A particle in a wavy disc with the harmonics 5 and 6

A hard wall follows (0.8ρ cos t, ρ sin t), with ρ = 1 + 0.1 cos 5t − 0.05 cos 6t. Bound the lowest eigenvalue λ of the continuum −∇² inside.

Bounds, including those on the sums u and v, are rounded outwards (lower ones down, upper ones up). Percentages come from the printed bounds.

The area is 0.805π, so Faber–Krahn gives λ ≥ 7.184. In polar coordinates, these two sums solve −∇²ψ = k²ψ exactly, for k = 2.71 and 2.89:

u = J₀(2.71r) + 0.01 J₁(2.71r) cos θ − 0.34 J₂(2.71r) cos 2θ + 0.34 J₃(2.71r) cos 3θ − 0.64 J₄(2.71r) cos 4θ + 7.1 J₅(2.71r) cos 5θ − 17 J₆(2.71r) cos 6θ
v = J₀(2.89r) + 0.12 J₁(2.89r) cos θ − 0.28 J₂(2.89r) cos 2θ + 0.24 J₃(2.89r) cos 3θ − 0.36 J₄(2.89r) cos 4θ + 4.5 J₅(2.89r) cos 5θ − 9.3 J₆(2.89r) cos 6θ

Along the part of the wall that symmetry doesn't repeat, with each term rounded to four decimals and left out if that gives zero:

t | r, θ | u on the wall | v on the wall
0° | 0.840, 0.0° | 0.0683 + 0.0054 − 0.1393 + 0.0598 − 0.0343 + 0.0908 − 0.0426 = 0.0081 | −0.0118 + 0.0617 − 0.1219 + 0.0488 − 0.0241 + 0.0769 − 0.0334 = −0.0038
15° | 0.836, 18.5° | 0.0742 + 0.0052 − 0.1106 + 0.0334 − 0.0093 − 0.0040 + 0.0149 = 0.0038 | −0.0058 + 0.0588 − 0.0969 + 0.0273 − 0.0065 − 0.0034 + 0.0117 = −0.0148
30° | 0.823, 35.8° | 0.0934 + 0.0045 − 0.0430 − 0.0171 + 0.0256 − 0.0827 + 0.0311 = 0.0118 | 0.0136 + 0.0511 − 0.0377 − 0.0140 + 0.0180 − 0.0702 + 0.0244 = −0.0148
45° | 0.842, 51.3° | 0.0661 + 0.0034 + 0.0306 − 0.0539 + 0.0312 − 0.0210 − 0.0265 = 0.0299 | −0.0140 + 0.0385 + 0.0268 − 0.0440 + 0.0219 − 0.0178 − 0.0208 = −0.0094
60° | 0.954, 65.2° | −0.0898 + 0.0020 + 0.1008 − 0.0761 + 0.0084 + 0.1333 − 0.0739 = 0.0047 | −0.1671 + 0.0213 + 0.0861 − 0.0612 + 0.0058 + 0.1119 − 0.0575 = −0.0607
75° | 1.083, 77.9° | −0.2375 + 0.0008 + 0.1503 − 0.0599 − 0.0525 + 0.2426 + 0.0516 = 0.0954 | −0.3011 + 0.0073 + 0.1240 − 0.0471 − 0.0358 + 0.2013 + 0.0397 = −0.0117
90° | 1.050, 90.0° | −0.2033 + 0.1634 − 0.0718 + 0.1459 = 0.0342 | −0.2715 + 0.1362 − 0.0492 + 0.1126 = −0.0719
105° | 0.892, 102.1° | −0.0071 − 0.0011 + 0.1346 + 0.0406 − 0.0280 − 0.1039 + 0.0179 = 0.0530 | −0.0869 − 0.0120 + 0.1166 + 0.0329 − 0.0196 − 0.0877 + 0.0140 = −0.0427
120° | 0.859, 114.8° | 0.0412 − 0.0022 + 0.0923 + 0.0605 + 0.0059 − 0.0831 − 0.0411 = 0.0735 | −0.0390 − 0.0252 + 0.0805 + 0.0493 + 0.0041 − 0.0704 − 0.0322 = −0.0329
135° | 0.970, 128.7° | −0.1097 − 0.0029 + 0.0345 + 0.0735 + 0.0503 + 0.0397 − 0.0582 = 0.0272 | −0.1859 − 0.0307 + 0.0294 + 0.0589 + 0.0348 + 0.0333 − 0.0452 = −0.1054
150° | 0.971, 144.2° | −0.1116 − 0.0037 − 0.0496 + 0.0246 + 0.0448 + 0.1738 + 0.0782 = 0.1565 | −0.1877 − 0.0397 − 0.0422 + 0.0197 + 0.0310 + 0.1457 + 0.0607 = −0.0125
165° | 0.794, 161.5° | 0.1376 − 0.0053 − 0.1046 − 0.0296 − 0.0077 + 0.0032 + 0.0111 = 0.0047 | 0.0587 − 0.0615 − 0.0923 − 0.0243 − 0.0054 + 0.0027 + 0.0088 = −0.1133
180° | 0.680, 180.0° | 0.3151 − 0.0058 − 0.1076 − 0.0357 − 0.0162 − 0.0341 − 0.0128 = 0.1029 | 0.2440 − 0.0694 − 0.0966 − 0.0296 − 0.0115 − 0.0292 − 0.0101 = −0.0024

A fine grid with a bound on the second derivative proves u ≥ 0.0026 and v ≤ −0.0023 on the whole wall. As v(0) = 1, a nodal domain of v lies inside, so λ ≤ 2.89² = 8.3521. If u were negative somewhere inside, that nodal domain would have the level 2.71², and so by Faber–Krahn an area of at least 0.7874π. For r ≤ 0.15, |Jₘ(x)| ≤ (x/2)ᵐ/m! gives u ≥ J₀(0.4065) − 0.010 > 0. The remaining area 0.7825π is too small. So u is positive, and by Barta λ ≥ 2.71² = 7.3441. Linear programs for the coefficients, which must leave a margin for the gaps in the grid, give:

highest order | lower | upper | gap/upper | time
0 | 4.8 | 12.6 | 62% | 0.2 s
1 | 4.94 | 9.96 | 50% | 0.4 s
2 | 6.05 | 9.23 | 34% | 0.4 s
4 | 6.14 | 9.02 | 32% | 0.5 s
7 | 7.39 | 8.30 | 11% | 0.8 s
11 | 7.62 | 8.06 | 5.5% | 1.1 s
17 | 7.71 | 7.98 | 3.4% | 1.7 s

The best lower bound, 7.71, beats Faber–Krahn by 7.3%.